Delsarte–Yudin bounds for 86 particles on the sphere S³ with the Gaussian core exp(−4r²)

N = 86 classical particles lie on the unit sphere in ℝ⁴, and r is the chord between two. The energy E sums exp(−4r²) over all 3655 pairs, and E₀ is its minimum.

Bounds are rounded outwards (lower ones down, upper ones up). Gaps come from the printed bounds, and shares of the gap are rounded so that they add up.

With t = x·y = 1 − r²/2, a pair has f(t) = exp(8t − 8). The zonal polynomials of S³ are P₁ = t, P₂ = (4t² − 1)/3, P₃ = 2t³ − t, P₄ = (16t⁴ − 12t² + 1)/5, P₅ = (16t⁵ − 16t³ + 3t)/3, P₆ = (64t⁶ − 80t⁴ + 24t² − 1)/7, P₇ = 16t⁷ − 24t⁵ + 10t³ − t, … By the addition theorem, each structure factor S_k = 1 + (1/43) Σ_pairs P_k(t) is a sum of squares. For h = Σ c_k P_k,
E = 3698 c₀ − 43 h(1) + Σ_pairs (f − h) + 43 Σ_(k≥1) c_k S_k,
so E₀ ≥ 3698 c₀ − 43 h(1) if h ≤ f and c₁, c₂, … ≥ 0.

Where should h touch f? The uniform moments are ⟨t^j⟩ = 0, 1/4, 0, 1/8, 0, 5/64, 0, 7/128, 0, … If S₁ to S_m vanished, a particle's 85 partners would have Σ t^j = 86⟨t^j⟩ − 1 = −1, 41/2, −1, 39/4, −1, 183/32, −1, 237/64, −1, … up to j = m. Rule m, the Gauss or Radau quadrature for these sums, puts w partners at each root t of a polynomial. As f's derivatives are nonnegative, its Hermite interpolant there is an h ≤ f. Each has c_k ≥ 0, and proves E₀ ≥ 43 Σ w f. The last column is the rule's own 1 + Σ w P_(m+1)(t), which no real configuration can make negative. All entries are calculated from the unrounded t and w.
m | polynomial | t (w) | f(t) | lower bound | S_(m+1)
1 | 85t + 1 | −0.012 (85) | 0.0003053 | 1.1 | −27
2 | (t + 1)(56t − 13) | −1 (16.83), 0.232 (68.17) | 1.125×10⁻⁷, 0.002149 | 6.2 | −30
3 | 54t² + 2t − 13 | −0.510 (41.92), 0.472 (43.08) | 5.694×10⁻⁶, 0.01470 | 27.2 | −15
4 | (t + 1)(78t² − 22t − 13) | −1 (5.93), −0.291 (46.73), 0.573 (32.33) | 1.125×10⁻⁷, 3.273×10⁻⁵, 0.03283 | 45.7 | −16
5 | 72t³ + 6t² − 34t − 1 | −0.716 (20.6), −0.029 (41.78), 0.662 (22.62) | 1.093×10⁻⁶, 0.0002653, 0.06686 | 65.5 | −9.6
6 | (t + 1)(528t³ − 138t² − 198t + 23) | −1 (2.71), −0.555 (27.2), 0.111 (37.11), 0.705 (17.98) | 1.125×10⁻⁷, 3.949×10⁻⁶, 0.0008166, 0.09474 | 74.55 | −9.4
7 | 448t⁴ + 80t³ − 306t² − 30t + 23 | −0.819 (10.98), −0.345 (29.18), 0.246 (30.56), 0.740 (14.27) | 4.781×10⁻⁷, 2.124×10⁻⁵, 0.002392, 0.1250 | 79.84 | −5.3
8 | (t + 1)(1840t⁴ − 256t³ − 1104t² + 96t + 69) | −1 (1.38), −0.707 (15.71), −0.223 (28.69), 0.315 (26.6), 0.755 (12.62) | 1.125×10⁻⁷, 1.169×10⁻⁶, 5.627×10⁻⁵, 0.004155, 0.1410 | 81.328 | −3.6
9 | 496t⁵ + 240t⁴ − 400t³ − 144t² + 57t + 9 | −0.889 (5.46), −0.578 (17.56), −0.131 (26.29), 0.353 (23.82), 0.762 (11.87) | 2.731×10⁻⁷, 3.284×10⁻⁶, 0.0001175, 0.005662, 0.1484 | 81.719 | 1.3
At m = 10, the rule has a root outside (−1, 1). Rule 9 has S₁₁ = 8.6, S₁₂ = 0.68, S₁₃ = −4.5, S₁₄ = 1.5, S₁₅ = 0.80.

For an explicit h of degree 7, round the nodes to −0.8, −0.8, −0.35, −0.35, 0.25, 0.25, 0.75, 0.75 (doubled where h is tangent). Calculated unrounded and shown to 6 decimals, f's divided differences are
order 0: 0.000001, 0.000001, 0.00002, 0.00002, 0.002479, 0.002479, 0.135335, 0.135335
order 1: 0.000004, 0.000044, 0.000163, 0.004097, 0.01983, 0.265713, 1.082682
order 2: 0.000088, 0.000265, 0.006557, 0.026221, 0.491766, 1.633938
order 3: 0.000392, 0.005992, 0.032774, 0.423223, 2.284345
order 4: 0.005333, 0.025506, 0.354953, 1.691929
order 5: 0.019212, 0.212546, 1.215433
order 6: 0.124732, 0.647024
order 7: 0.336963
h = 0.000001 + 0.000004(t + 0.8) + 0.000088(t + 0.8)² + 0.000392(t + 0.8)²(t + 0.35) + 0.005333(t + 0.8)²(t + 0.35)² + 0.019212(t + 0.8)²(t + 0.35)²(t − 0.25) + 0.124732(t + 0.8)²(t + 0.35)²(t − 0.25)² + 0.336963(t + 0.8)²(t + 0.35)²(t − 0.25)²(t − 0.75)
= −0.000437 + 0.003981t + 0.030698t² + 0.014988t³ − 0.108757t⁴ + 0.056715t⁵ + 0.478542t⁶ + 0.336963t⁷
= 0.031029 + 0.102909 P₁ + 0.163732 P₂ + 0.183272 P₃ + 0.152944 P₄ + 0.105405 P₅ + 0.052341 P₆ + 0.02106 P₇.
Here f − h = (t + 0.8)²(t + 0.35)²(t − 0.25)²(t − 0.75)² f⁽⁸⁾(ξ)/40320 ≥ 0, h(1) = 0.81269 and E₀ ≥ 79.7.

Rule 9 violates S₁₃ ≥ 0. Linear programs go further, with h ≤ f proved in interval arithmetic.
degree | k > 9 held at S_k ≈ 0 | nearest shells t (w) with w ≥ 0.01, uncertified | lower bound | next S_k ≤ −0.002 (k ≤ 28) | seconds
13 | 13 | −0.044 (18.93), 0.369 (22.18), 0.763 (11.68) | 81.769 | S₁₄ = −1.9 | 0.05
14 | 12, 13, 14 | 0.017 (14.02), 0.375 (21.33), 0.763 (11.63) | 81.776 | S₁₅ = −2.8 | 0.06
15 | 12, 13, 14, 15 | 0.178 (11.36), 0.403 (16.92), 0.765 (11.44) | 81.803 | S₂₀ = −1.0 | 0.05
20 | 13, 14, 15, 20 | 0.195 (11.22), 0.406 (16.3), 0.765 (11.43) | 81.805 | S₂₅ = −0.78 | 0.06
28 | 13, 14, 15, 16, 20, 25, 26 | 0.208 (10.28), 0.407 (16.08), 0.765 (11.43) | 81.805 | – | 0.09

The best of 1000 numerical descents has, numerically, 86 inequivalent sites, with t from −1 to 0.822. Its verified energy gives 81.805 ≤ E₀ ≤ 82.020. Random positions average 122.57, so the correlation energy (the amount that the upper bound saves) is 40.55. Relative to the correlation energy, the gap is 200% at degree 1, 187% at 2, 135% at 3, 90% at 4, 41% at 5, 18% at 6, 5.4% at 7, 1.7% at 8, 0.74% at 9, 0.62% at 13, 0.60% at 14, 0.54% at 15, 0.53% at 20 and 0.53% at 28.

Of the remaining gap of 0.215, Σ (f − h) supplies 61.5% (all shares are uncertified, and from unrounded values). Here the trial's pairs are assigned to the relaxed optimum's nearest shell in t, for the first 7 of 9:
r | partners, relaxed | partners, trial | share of gap
0.686 | 11.4 | 12.47 | 36.1%
1.089 | 16.1 | 14.33 | 2.1%
1.258 | 10.3 | 10.3 | 0.1%
1.404 | 3.85 | 7.72 | under 0.1%
1.537 | 20.4 | 11.21 | under 0.1%
1.642 | 0.26 | 11.16 | under 0.1%
1.731 | 9.47 | 1.95 | under 0.1%
The S_k supply 38.5%, with 8.3% from those that the next table leaves out. Forbidding P_k at degree 28 adds the last column to the relative gap. A 0 means zero within the solvers' tolerance.
k | c_k | relaxed S_k | trial S_k | share of gap | loss
1 | 0.107 | 0 | 0 | 0% | 202%
2 | 0.173 | 0 | 0.00016 | 0.5% | 193%
6 | 0.0716 | 0 | 0.0039 | 5.6% | 36%
7 | 0.0353 | 0 | 0.00067 | 0.5% | 15%
8 | 0.0135 | 0 | 0.058 | 15.8% | 3.7%
9 | 0.00379 | 0 | 0.030 | 2.3% | 0.65%
10 | 0 | 2.8 | 4.7 | 0% | 0
11 | 0 | 5.5 | 2.2 | 0% | 0
12 | 0 | 0.030 | 0.49 | 0% | 0
13 | 0.000675 | 0 | 0.41 | 5.5% | 0.14%

No slack term can exceed the gap, so a ground state has S₁ ≤ 0.215/(43c₁) ≤ 0.047, or |Σx| ≤ 2.1.